H in a trap and in an electric field of 0.002, m = 2: a lower bound from the local energy, built term by term

An electron moves at distance r from a nucleus of charge 1 fixed at the origin. A harmonic trap of frequency 0.015 is centred on the origin. An electric field of 0.002 is parallel to z. E is the lowest level with angular momentum 2 about the z axis. In atomic units
  H = −∇²/2 + V, with V = −1/r + z/500 + 9r²/80000.
A large variational calculation gives E ≈ −0.0453381 (computed). The task is to prove a lower bound without a basis set.

The configurations are |z| ≤ r. The lowest state is unique and has no nodes beyond those that its symmetry forces, so it is χ times a function of r and z, where χ = (x + iy)². As ∇²χ = 0, ∇²(χf) = χΔf, where Δf = ∇²f + 2∇χ·∇f/χ. Then
  |∇r|² = 1, |∇z|² = 1, ∇r·∇z = z/r, Δr = 6/r, Δz = 0.

The local energy of φ = χ exp(−S) is
  W = Hφ/φ = V + ΔS/2 − |∇S|²/2.
For any state ψ of this form, integration by parts gives ⟨ψ|H − W|ψ⟩ = ∫|∇ψ − ψ∇φ/φ|²/2 ≥ 0, so E ≥ inf W (Barta's inequality). Here S must be finite inside the region. It may have cusps, but no kink across a surface, which would add a delta function to W. W is concave in the coefficients of S, so optimizing them is a convex problem with one constraint for each configuration, and only a few constraints are active. Adding a multiple of f to S changes W at the rate Δf/2 − ∇S·∇f. It can raise the best bound by at most its coefficient times the sum of these rates, weighted by the active constraints' Lagrange multipliers. Limits are for ε → 0⁺. Where W diverges, the constraint is that its leading coefficient is not negative, and the rates are those of that coefficient. The rates use the printed coefficients. Multipliers and optimized values are only computed. The multipliers add up to 1, apart from those where W diverges, and negligible ones are left out. “Proved” means that W ≥ the bound, with its denominators cleared, was verified rigorously for all configurations by Bernstein subdivision. Proved bounds are rounded down, and the gaps and their percentages come from the bounds and E as printed.

Start with S = αr + βz, for which
  W = (3α − 1)/r − α²/2 − β²/2 − αβz/r + z/500 + 9r²/80000.
With β = 0.045 and α = 0.37, E ≥ −0.0518 is proved, which leaves a gap of 0.0065 to the computed E.
At the optimum, the active constraints are:
  (1) r = 12, z = −12 (along −z): W = −α²/2 + αβ − β²/2 + α/4 − 1367/15000, multiplier 0.56
  (2) r = 5.8, z = 5.8 (along +z): multiplier 0.44
Constraint (1) lies on r = ℓ, z = −ℓ for some ℓ, where
  W = (3α − 1)/ℓ − (α − β)²/2 − ℓ/500 + 9ℓ²/80000.

Each new term comes from a scan of simple ones, with constants sized from the variational wave function. Every candidate in turn is added, with all the coefficients roughly optimized, and one is picked by how much of the gap it closes, with a penalty for a long Δf. The other candidates shown are sampled afterwards, favouring those that gain, but leaving out any that beat it or nearly tie. Pairs of the candidates shown are tried too, though some may be skipped. A pair is kept only if it looks clearly better than those tried that include the term picked and have no tiny coefficient. The search also tries dropping a term that it added earlier, or changing any constant in it. These tries are reported only when they are adopted.

Round 1. About 45 candidates are tried for a term γf, including these:
  f = r² − z², Δf = 12.
  f = z/(3 + r), Δf = 2z/(3 + r)³ − 8z/(r(3 + r)²).
  f = z²/(300 + r²), Δf = 2/(300 + r²) − 22z²/(300 + r²)² + 8r²z²/(300 + r²)³.
  f = z³/(30 + r), Δf = 6z/(30 + r) − 12z³/(r(30 + r)²) + 2z³/(30 + r)³.
  f = ln(50 + z²), Δf = 2/(50 + z²) − 4z²/(50 + z²)².
With all the coefficients optimized again:
  f | rates at (1), (2) | weighted sum | best γ | bound
  r² − z² | 6, 6 | 6 | 0.0019 | −0.0485
  z/(3 + r) | 0.019, −0.059 | −0.015 | −0.25 | −0.0495
  z²/(300 + r²) | −0.017, −0.013 | −0.015 | −0.18 | −0.0489
  z³/(30 + r) | 2.6, −0.77 | 1.1 | 0.0017 | −0.0505
  ln(50 + z²) | −0.043, −0.055 | −0.048 | −0.045 | −0.0494
Keep r² − z², so that S = αr + βz + γ(r² − z²).
With γ = 0.002, β = 0.04 and α = 0.34, E ≥ −0.0486 is proved, which leaves a gap of 0.0033.
At the optimum, the active constraint is:
  (1) r = 8.2, z = −1 (at 97° to +z): multiplier 1

Round 2. About 45 candidates are tried for a term δf, including these:
  f = 1/(20 + r + z), Δf = −6/(r(20 + r + z)²) + 4/(20 + r + z)³ + 4z/(r(20 + r + z)³).
  f = ln(30 + r − z), Δf = 6/(r(30 + r − z)) − 2/(30 + r − z)² + 2z/(r(30 + r − z)²).
  f = z²/r, Δf = 2/r − 8z²/r³.
  f = rz, Δf = 8z/r.
  f = ln(20 + r + z), Δf = 6/(r(20 + r + z)) − 2/(20 + r + z)² − 2z/(r(20 + r + z)²).
  f = ln(30 + r), Δf = 6/(r(30 + r)) − 1/(30 + r)².
  f = r², Δf = 14.
With all the coefficients optimized again:
  f | rate at (1) | best δ | bound
  1/(20 + r + z) | 0.000087 | 14 | −0.0473
  ln(30 + r − z) | −0.00081 | −0.37 | −0.0483
  z²/r | 0.12 | 0.0017 | −0.0483
  rz | −0.11 | −0.00039 | −0.0484
  ln(20 + r + z) | −0.0012 | −1.3 | −0.0471
  ln(30 + r) | −0.00038 | −2.7 | −0.0479
  r² | 0.97 | 0.0011 | −0.0477
Some of their pairs, including the one that looked best, as δf + ηg:
  f | g | best δ, η | bound
  ln(30 + r − z) | r² | 3.4, 0.0047 | −0.0463
  rz | ln(20 + r + z) | −0.00064, −1.3 | −0.0470
  ln(20 + r + z) | r² | −0.87, 0.00086 | −0.0468
  z²/r | rz | 0.0080, 0.0022 | −0.0479
Keep ln(30 + r − z) and r², so that S = αr + βz + γ(r² − z²) + δ ln(30 + r − z) + ηr².
With η = 0.0047, δ = 3.4, γ = −0.0007, β = 0.137 and α = 0.221, E ≥ −0.04633 is proved, which leaves a gap of 0.00099.
At the optimum, the active constraints are:
  (1) r = 8.9, z = −0.1 (at 91° to +z): multiplier 0.89
  (2) r = 15.5, z = −15.5 (along −z): multiplier 0.09
  (3) r = 1, z = −1 (along −z): multiplier 0.02

Round 3. About 35 candidates are tried for a term ζf, including these:
  f = ln(3 + r + z), Δf = 6/(r(3 + r + z)) − 2/(3 + r + z)² − 2z/(r(3 + r + z)²).
  f = ln(3 + r), Δf = 6/(r(3 + r)) − 1/(3 + r)².
  f = z/(3 + r).
  f = z³/(30 + r).
  f = z³/r², Δf = 6z/r² − 18z³/r⁴.
  f = z²/r.
With all the coefficients optimized again:
  f | rates at (1), (2), (3) | weighted sum | best ζ | bound
  ln(3 + r + z) | −0.014, 0.065, 1 | 0.013 | 0.033 | −0.04608
  ln(3 + r) | −0.0070, −0.0094, 0.64 | 0.0057 | 0.13 | −0.04597
  z/(3 + r) | −0.0038, 0.012, 0.29 | 0.0035 | 0.044 | −0.04618
  z³/(30 + r) | −0.0077, 4.4, −0.061 | 0.39 | 0.00068 | −0.04605
  z³/r² | −0.0038, 0.73, 6.3 | 0.19 | 0.00085 | −0.04620
  z²/r | 0.113, −0.535, −3.31 | −0.014 | no gain (meaning under about 1% of what is left to gain)
Keep ln(3 + r), so that S = αr + βz + γ(r² − z²) + δ ln(30 + r − z) + ηr² + ζ ln(3 + r).
With ζ = 0.13, η = 0.005, δ = 2.7, γ = −0.0002, β = 0.117 and α = 0.2146, E ≥ −0.04599 is proved, which leaves a gap of 0.00065.
At the optimum, the active constraints are:
  (1) r = 9.6, z = −0.4 (at 92° to +z): multiplier 0.73
  (2) r = 4.4, z = −0.4 (at 95° to +z): multiplier 0.2
  (3) r = 20, z = −20 (along −z): multiplier 0.07

Round 4. About 30 candidates are tried for a term κf, including these:
  f = ln(50 + z²).
  f = z³/(10 + r), Δf = 6z/(10 + r) − 12z³/(r(10 + r)²) + 2z³/(10 + r)³.
  f = ln(10 + r + z), Δf = 6/(r(10 + r + z)) − 2/(10 + r + z)² − 2z/(r(10 + r + z)²).
  f = rz.
  f = z³/(30 + r)², Δf = 6z/(30 + r)² − 24z³/(r(30 + r)³) + 6z³/(30 + r)⁴.
  f = 1/(10 + r − z), Δf = −6/(r(10 + r − z)²) + 4/(10 + r − z)³ − 4z/(r(10 + r − z)³).
  f = z²/r.
With all the coefficients optimized again:
  f | rates at (1), (2), (3) | weighted sum | best κ | bound
  ln(50 + z²) | 0.020, 0.020, −0.036 | 0.016 | 0.026 | −0.04566
  z³/(10 + r) | −0.062, −0.083, 12 | 0.78 | 0.00042 | −0.04568
  ln(10 + r + z) | −0.0080, 0.019, 0.015 | −0.00099 | −0.16 | −0.04584
  rz | −0.33, −0.26, 11 | 0.48 | 0.0016 | −0.04556
  z³/(30 + r)² | −0.00078, −0.0010, 0.14 | 0.0090 | 0.034 | −0.04568
  1/(10 + r − z) | 0.00035, −0.00088, 0.00028 | 0.000099 | 1.9 | −0.04580
  z²/r | 0.11, 0.22, −0.53 | 0.087 | 0.0030 | −0.04579
Keep rz, so that S = αr + βz + γ(r² − z²) + δ ln(30 + r − z) + ηr² + ζ ln(3 + r) + κrz.
With κ = 0.0016, ζ = 0.23, η = 0.00454, δ = 0.64, γ = 0.00003, β = 0.0515 and α = 0.26333, E ≥ −0.04557 is proved, which leaves a gap of 0.00023.

In all, S = 0.26333r + 0.0515z + 0.00003(r² − z²) + 0.64 ln(30 + r − z) + 0.00454r² + 0.23 ln(3 + r) + 0.0016rz
gives E ≥ −0.04557. The gap is 3.6% of the first one. Optimized, all the terms give −0.04556, and leaving out one that was added earlier would give:
  without r² − z²: −0.04556
  without ln(30 + r − z): −0.04563
  without r²: −0.04688
  without ln(3 + r): −0.04622